E⊗e Jahn–Teller model with spin–orbit splitting: which of two sectors lies lower

A doublet (σz = ±1, σ₊ = σ₋† = |↑⟩⟨↓|) couples to the two circular components a and b of an untruncated vibration. In units of a's quantum,
H = a†a + b†b + 2.5σz + 0.8(aσ₊ + a†σ₋) + 0.8(b†σ₊ + bσ₋).
E₁ is the lowest energy among the states that H connects to |0,0,↓⟩ (no quanta in a, none in b), and E₂ the same for |0,0,↑⟩. Enclose E₂ − E₁.

Bounds are rounded outwards (lower ones down, upper ones up), and pivots are rounded down. Gaps come from the printed numbers.

First sector. aσ₊ annihilates |0,0,↓⟩, and b†σ₊ and a†σ₋ alternately generate |0,0,↓⟩, |0,1,↑⟩, |1,1,↓⟩, |1,2,↑⟩, |2,2,↓⟩, …. In this chain d(n) = ⟨n|H|n⟩ and β(n) = ⟨n−1|H|n⟩², counting sites from 0.
|j,j,↓⟩: d(2j) = j + j − 2.5 = 2j − 2.5, β(2j) = 0.64j.
|j,j+1,↑⟩: d(2j+1) = j + (j+1) + 2.5 = 2j + 3.5, β(2j+1) = 0.64(j+1).
Thus d = −2.5, 3.5, −0.5, 5.5, 1.5, 7.5, 3.5, 9.5, … and β = 0, 0.64, 0.64, 1.28, 1.28, 1.92, 1.92, 2.56, ….

Second sector. bσ₋ annihilates |0,0,↑⟩, and a†σ₋ and b†σ₊ alternately generate |0,0,↑⟩, |1,0,↓⟩, |1,1,↑⟩, |2,1,↓⟩, |2,2,↑⟩, ….
|j,j,↑⟩: d(2j) = j + j + 2.5 = 2j + 2.5, β(2j) = 0.64j.
|j+1,j,↓⟩: d(2j+1) = (j+1) + j − 2.5 = 2j − 1.5, β(2j+1) = 0.64(j+1).
Thus d = 2.5, −1.5, 4.5, 0.5, 6.5, 2.5, 8.5, 4.5, … and β = 0, 0.64, 0.64, 1.28, 1.28, 1.92, 1.92, 2.56, ….

In the first sector, ψ = (20, −3, 1) has Σψ² = 410 and Σdψ² = −1000 + 31.5 − 0.5 = −969, and the links subtract 2(60√0.64 + 3√0.64) ≥ 100.8, so ⟨H⟩ ≤ (−969 − 100.8)/410 ≤ −2.609. For any weight q > 0, a link can lower the energy by at most qψ(n)² + (β/q)ψ(n−1)², by a completed square. So H ≥ diag R, with R(n) = d(n) − q(n) − β(n+1)/q(n+1) and q(0) = 0. In the second sector, q(2j) = 1.6j and q(2j+1) = 0.8(j+1) give
R(2j) = 2j + 2.5 − 1.6j − 0.8 = 0.4j + 1.7,
R(2j+1) = 2j − 1.5 − 0.8(j+1) − 0.4 = 1.2j − 2.7.
Beyond site 3, R(n) ≥ R(5) = −0.3 ≥ x = −1.766, so there the pivots of H − x, eliminated inwards by p(n) = d(n) − x − β(n+1)/p(n+1), are at least q(n). From q(4) = 3.2, rounding down:
p(3): 2.266 − 1.28/3.2 → 1.866
p(2): 6.266 − 1.28/1.866 → 5.58
p(1): 0.266 − 0.64/5.58 → 0.151
p(0): 4.266 − 0.64/0.151 → 0.027
All are positive, so E₂ ≥ −1.766 > −2.609 ≥ E₁.

Conversely, for E₂, ψ = (9, −50, 7, −4) has Σψ² = 2646 and Σdψ² = 202.5 − 3750 + 220.5 + 8 = −3319, and the links subtract 2(450√0.64 + 350√0.64 + 28√1.28) ≥ 1343.3, so ⟨H⟩ ≤ (−3319 − 1343.3)/2646 ≤ −1.762. For E₁, q(2j) = 1.6j and q(2j+1) = 1.6(j+1) give
R(2j) = 2j − 2.5 − 1.6j − 0.4 = 0.4j − 2.9,
R(2j+1) = 2j + 3.5 − 1.6(j+1) − 0.4 = 0.4j + 1.5.
Beyond site 3, R(n) ≥ R(4) = −2.1 ≥ x = −2.612, and from q(4) = 3.2:
p(3): 8.112 − 1.28/3.2 → 7.712
p(2): 2.112 − 1.28/7.712 → 1.946
p(1): 6.112 − 0.64/1.946 → 5.783
p(0): 0.112 − 0.64/5.783 → 0.001
Hence 0.843 ≤ E₂ − E₁ ≤ −1.762 + 2.612 = 0.85.

With more digits, and the two gaps' sum relative to the splitting of about 0.847:
last site kept | E₁ | E₂ | both gaps/splitting | decided | time
1 | [−2.6121, −2.6048] | [−2.05, −1.65] | 0.48 | yes | 6 ms
2 | [−2.6116, −2.6102] | [−1.768, −1.752] | 0.021 | yes | 5 ms
3 | [−2.610697, −2.610670] | [−1.7648, −1.7624] | 0.0029 | yes | 6 ms
4 | [−2.6106924, −2.6106901] | [−1.763362, −1.763270] | 1.1e-4 | yes | 7 ms
5 | [−2.610691170, −2.610691125] | [−1.7633245, −1.7633190] | 6.5e-6 | yes | 7 ms
So 0.8473666 ≤ E₂ − E₁ ≤ 0.8473722 from the last row, against 1 without the coupling. The last row's upper states have ⟨a†a⟩ ≈ 0.00324, ⟨b†b⟩ ≈ 0.0220 and ⟨σz⟩ ≈ −0.962, against ⟨a†a⟩ ≈ 0.972, ⟨b†b⟩ ≈ 0.0246 and ⟨σz⟩ ≈ −0.896 (uncertified).

With the couplings scaled by λ:
λ | E₂ − E₁
0.25 | [0.990, 0.991]
0.5 | [0.960, 0.961]
0.75 | [0.912, 0.913]
1 | [0.847, 0.848]
1.25 | [0.767, 0.768]
1.5 | [0.675, 0.676]
2 | [0.467, 0.468]